A one-dimensional mixture of four Bose gases with contact repulsion

Spinless particles fill an infinite line, with ħ = 1, total density 1 and pair potentials λc δ(x − x′). We bound the ground-state energy per particle, E, at λ = 0.02, 0.1, 0.5 and 10.

Species | Density | Mass | c with A | c with B | c with C | c with D
A (boson) | 0.2 | 1 | 3 | 1 | 1 | 3
B (boson) | 0.2 | 1 | 1 | 3 | 1 | 2
C (boson) | 0.4 | 1 | 1 | 1 | 5 | 4
D (boson) | 0.2 | 1 | 3 | 2 | 4 | 4

Bounds on E and e(γ) are rounded outwards (lower ones down, upper ones up). Gaps come from the printed numbers.

A Lieb–Liniger gas of density n, inverse mass μ and coupling g has the energy density μn³e(γ)/2, with γ = g/(μn). Here e rises from γ at weak coupling to π²/3, and is enclosed from its integral equation, at the unrounded γ. The lowest state of any symmetry is bosonic, so this is a lower bound for any set of species that share μ and g. Split H into such pieces, where the μ's of those that hold a species add to at most its 1/mass, and the g's of those that hold a pair to at most its λc. The pieces' energies add to a lower bound.

λ | Piece | n | μ | g | γ | e(γ) ≥ | Energy
0.02 | ABD | 0.6 | 0.26 | 0.0155 | 0.0994 | 0.08670 | 0.002435
0.02 | ACD | 0.8 | 0.25 | 0.02 | 0.100 | 0.08722 | 0.005582
0.02 | BCD | 0.8 | 0.25 | 0.02 | 0.100 | 0.08722 | 0.005582
0.02 | AB | 0.4 | 0.11 | 0.0045 | 0.102 | 0.08906 | 0.000313
0.02 | CD | 0.6 | 0.235 | 0.0245 | 0.174 | 0.1449 | 0.003678
0.02 | A | 0.2 | 0.38 | 0.02 | 0.263 | 0.2103 | 0.000320
0.02 | B | 0.2 | 0.38 | 0.02 | 0.263 | 0.2103 | 0.000320
0.02 | C | 0.4 | 0.265 | 0.0355 | 0.335 | 0.2598 | 0.002203
So E ≥ 0.02043. Unused coupling: AD 0.0245, BD 0.0045, CD 0.0155.
0.1 | ABCD | 1 | 0.21 | 0.066 | 0.314 | 0.2458 | 0.02581
0.1 | ABD | 0.6 | 0.17 | 0.034 | 0.333 | 0.2588 | 0.00475
0.1 | ACD | 0.8 | 0.089 | 0.034 | 0.478 | 0.3521 | 0.00802
0.1 | BCD | 0.8 | 0.089 | 0.034 | 0.478 | 0.3521 | 0.00802
0.1 | CD | 0.6 | 0.442 | 0.232 | 0.875 | 0.5762 | 0.02751
0.1 | A | 0.2 | 0.531 | 0.166 | 1.56 | 0.8877 | 0.00189
0.1 | B | 0.2 | 0.531 | 0.166 | 1.56 | 0.8877 | 0.00189
0.1 | C | 0.4 | 0.17 | 0.134 | 1.97 | 1.040 | 0.00566
So E ≥ 0.0835. Unused coupling: AD 0.166, BD 0.066, CD 0.034.
0.5 | ABCD | 1 | 0.36 | 0.45 | 1.25 | 0.7557 | 0.1360
0.5 | ABD | 0.6 | 0.057 | 0.0495 | 1.45 | 0.8406 | 0.0052
0.5 | ACD | 0.8 | 0.029 | 0.0495 | 2.13 | 1.095 | 0.0081
0.5 | BCD | 0.8 | 0.029 | 0.0495 | 2.13 | 1.095 | 0.0081
0.5 | CD | 0.6 | 0.525 | 1.4015 | 4.45 | 1.672 | 0.0948
0.5 | A | 0.2 | 0.554 | 0.951 | 8.58 | 2.199 | 0.0049
0.5 | B | 0.2 | 0.554 | 0.951 | 8.58 | 2.199 | 0.0049
0.5 | C | 0.4 | 0.057 | 0.5495 | 24.1 | 2.808 | 0.0051
So E ≥ 0.267. Unused coupling: AB 0.0005, AC 0.0005, AD 0.951, BC 0.0005, BD 0.451, CD 0.0495.
10 | ABCD | 1 | 1 | 10 | 10.0 | 2.310 | 1.1550
So E ≥ 1.155. Unused coupling: AA 20, AD 20, BB 20, BD 10, CC 40, CD 30, DD 30.

From above, a group of species shares one Lieb–Liniger wavefunction, with μ averaged over its particles and g over its pairs. Groups that overlap are independent, and add the mean field λc n n′ for each two of their species. Separate domains divide the line; n is then the density inside one, and its energy is weighted by its share.

λ | Group | Domain (share) | n | μ | g | γ | e(γ) ≤ | Energy
0.02 | A | 1 (0.75) | 4/15 | 1 | 0.06 | 0.225 | 0.1830 | 0.001301
0.02 | B | 1 (0.75) | 4/15 | 1 | 0.06 | 0.225 | 0.1830 | 0.001301
0.02 | C | 1 (0.75) | 8/15 | 1 | 0.1 | 0.188 | 0.1554 | 0.008841
0.02 | D | 2 (0.25) | 0.8 | 1 | 0.08 | 0.100 | 0.08724 | 0.005583
Mean field adds 0.005333, so E ≤ 0.02236.
0.1 | A | 1 (0.75) | 4/15 | 1 | 0.3 | 1.13 | 0.6990 | 0.00497
0.1 | B | 1 (0.75) | 4/15 | 1 | 0.3 | 1.13 | 0.6990 | 0.00497
0.1 | C | 1 (0.75) | 8/15 | 1 | 0.5 | 0.938 | 0.6082 | 0.03460
0.1 | D | 2 (0.25) | 0.8 | 1 | 0.4 | 0.500 | 0.3660 | 0.02342
Mean field adds 0.02667, so E ≤ 0.0947.
0.5 | A | 1 (0.75) | 4/15 | 1 | 1.5 | 5.63 | 1.866 | 0.0133
0.5 | B | 1 (0.75) | 4/15 | 1 | 1.5 | 5.63 | 1.866 | 0.0133
0.5 | C | 1 (0.75) | 8/15 | 1 | 2.5 | 4.69 | 1.716 | 0.0976
0.5 | D | 2 (0.25) | 0.8 | 1 | 2 | 2.50 | 1.212 | 0.0776
Mean field adds 0.1333, so E ≤ 0.336.
10 | ABC | 1 (0.79) | 80/79 | 1 | 22.5 | 22.2 | 2.774 | 1.1379
10 | D | 2 (0.21) | 20/21 | 1 | 40 | 42.0 | 2.999 | 0.2720
So E ≤ 1.410.

Method | λ = 0.02 | λ = 0.1 | λ = 0.5 | λ = 10
E ≥, pieces of one species (0.05 s per λ) | 0.00953 | 0.0352 | 0.088 | 0.140
E ≥, pieces of up to two species (0.1 s) | 0.01812 | 0.0724 | 0.213 | 0.435
E ≥, pieces of up to three species (0.2 s) | 0.02043 | 0.0832 | 0.261 | 0.795
E ≥, pieces of up to four species (0.2 s) | 0.02043 | 0.0835 | 0.267 | 1.155
E ≤, all independent | 0.02394 | 0.1073 | 0.449 | 7.341
E ≤, one group | 0.02392 | 0.1055 | 0.394 | 1.423
E ≤, all apart | 0.03490 | 0.1490 | 0.515 | 1.486
E ≤, best grouping | 0.02236 | 0.0947 | 0.336 | 1.410
best gap/upper bound | 8.6% | 12% | 21% | 18%